Partition function of an Ising spin glass on a random graph

Spins σ = ±1 on sites a to i have H = −ΣJσσ′ over 18 bonds.
J = 1: ae, af, ai, bc, bh, bi, cg, ch, dh, gi, hi
J = −1: ab, ah, ce, df, di, eg, ei
Bound ln Z at kT = 2.

Bounds are rounded outwards (lower ones down, upper ones up), and the gaps between them come from the printed numbers.

As a trial state, keep only the tree af, ah, bh, ce, ch, df, eg, ei. Correlations multiply along it, with t = tanh(1/2) = 0.4621, so the other bonds' J⟨σσ⟩ are: ab via h, t²; ae via hc, t³; ai via hce, −t⁴; bc via h, t²; bi via hce, t⁴; cg via e, t²; dh via fa, t³; di via fahce, −t⁶; gi via e, t²; hi via ce, t³. Gibbs–Bogoliubov adds (4t² + 3t³ − t⁶)/T to 9 ln 2 + 8 ln cosh(1/2), so ln Z ≥ 7.769. Retuning the tree's correlations gives 8.629, with bh moving most, to 0.94.

If a random tree contains each bond with probability ρ, then H is the mean of tree models with couplings J/ρ, and convexity bounds ln Z from above. With the three trees
ah, bi, cg, ch, df, dh, eg, ei
ab, af, ah, bc, bi, ce, cg, dh
ae, af, ai, bc, bh, di, gi, hi
equally likely, ln Z ≤ 9 ln 2 + 4 ln cosh(3/2) + 4 ln cosh(3/4) ≤ 10.694. Over all 7,340 spanning trees, ρ is the effective resistance: it runs from about 0.33 on hi to about 0.64 on af. The unrounded values give 10.556.

Any n sites can hold Σρ ≤ n − 1, and within that limit the best ρ evens out |J|/ρ. Taking the densest part each time, and then contracting it, gives the bonds among a, b, c, e, g, h, i, with Σ|J| = 14 for six tree bonds; then af, df, dh, di, with Σ|J| = 4 for two tree bonds. So ln Z ≤ 9 ln 2 + 6 ln cosh(7/6) + 2 ln cosh(1) ≤ 10.503, whatever the signs.

Splitting Z by the relative signs of some spins merges them into one, which feels the sum of their fields. Each line bounds one branch's ln Z with its own best ρ, after any constant ΣJσσ′/T among the merged spins.
h = i: field 2b + c − e + g; 1/2 + 8 ln 2 + 4 ln cosh(9/8) + ln cosh(1) + 2 ln cosh(1/2) ≤ 8.848
h = −i: field −2a + c + 2d + e − g; −1/2 + 8 ln 2 + 4 ln cosh(9/8) + 3 ln cosh(1) ≤ 8.475
h = i = e: field a + 2b; 7 ln 2 + 2 ln cosh(1) + 4 ln cosh(1/2) ≤ 6.2001
h = i = −e: field −a + 2b + 2c + 2g; 1 + 7 ln 2 + 3 ln cosh(4/3) + ln cosh(1) + 2 ln cosh(1/2) ≤ 8.6482
h = −i = e: field −a + 2d − 2g; 7 ln 2 + 2 ln cosh(1) + 4 ln cosh(3/4) ≤ 6.7527
h = −i = −e: field −3a + 2c + 2d; −1 + 7 ln 2 + ln cosh(3/2) + 4 ln cosh(1) + ln cosh(1/2) ≤ 6.5628
h = i = e = b: field c; 1 + 6 ln 2 + 4 ln cosh(1/2) ≤ 5.640
h = i = e = −b: field 2a − c; −1 + 6 ln 2 + ln cosh(1) + 4 ln cosh(1/2) ≤ 4.074
h = i = −e = b: field −2a + 3c + 2g; 2 + 6 ln 2 + 2 ln cosh(3/2) + ln cosh(1) + 2 ln cosh(1/2) ≤ 8.544
h = i = −e = −b: field c + 2g; 6 ln 2 + 2 ln cosh(1) + 2 ln cosh(1/2) ≤ 5.267
h = −i = e = b: field −2a + c + 2d − 2g; 6 ln 2 + 5 ln cosh(1) ≤ 6.328
h = −i = e = −b: field −c + 2d − 2g; 6 ln 2 + 3 ln cosh(1) + 2 ln cosh(1/2) ≤ 5.701
h = −i = −e = b: field −4a + 3c + 2d; −1 + 6 ln 2 + ln cosh(2) + ln cosh(3/2) + 2 ln cosh(1) + ln cosh(1/2) ≤ 6.328
h = −i = −e = −b: field −2a + c + 2d; −1 + 6 ln 2 + 3 ln cosh(1) + 2 ln cosh(1/2) ≤ 4.701
The table sums Z over these branches and those of further splits, giving each its own retuned tree for the lower bound. The spins are picked greedily for the upper bound, in an untimed search. Gaps are relative to ln Z − 9 ln 2, which by enumeration is 2.589.
spins merged | ln Z ≥ | ln Z ≤ | gap | time
hi | 8.747 | 9.372 | 24% | 0.08 s
hie | 8.791 | 8.957 | 6.4% | 0.1 s
hieb | 8.814 | 8.882 | 2.6% | 0.1 s
hiebc | 8.821 | 8.836 | 0.58% | 0.1 s
hiebcf | 8.826 | 8.827 | 0.039% | 0.04 s

Of nine rings of 3 bonds, abi, aei, ahi and dhi are frustrated; of 19 rings of 4 bonds, abhi, aegi, ahbi and bhdi are frustrated. Enumeration gives the levels −14 (×2), −12 (×4), −10 (×6), −8 (×14), … and ln Z = 8.827. Bethe's choice ρ = 1 gives 8.400, which the bounds already show to be too low. At other temperatures, without branching, ln Z is bounded as follows.
T | tree ≥ | exact | reweighted ≤
8 | 6.31 | 6.38 | 6.56
4 | 6.60 | 6.85 | 7.45
1 | 14.97 | 14.99 | 18.79
1/2 | 28.73 | 28.73 | 36.70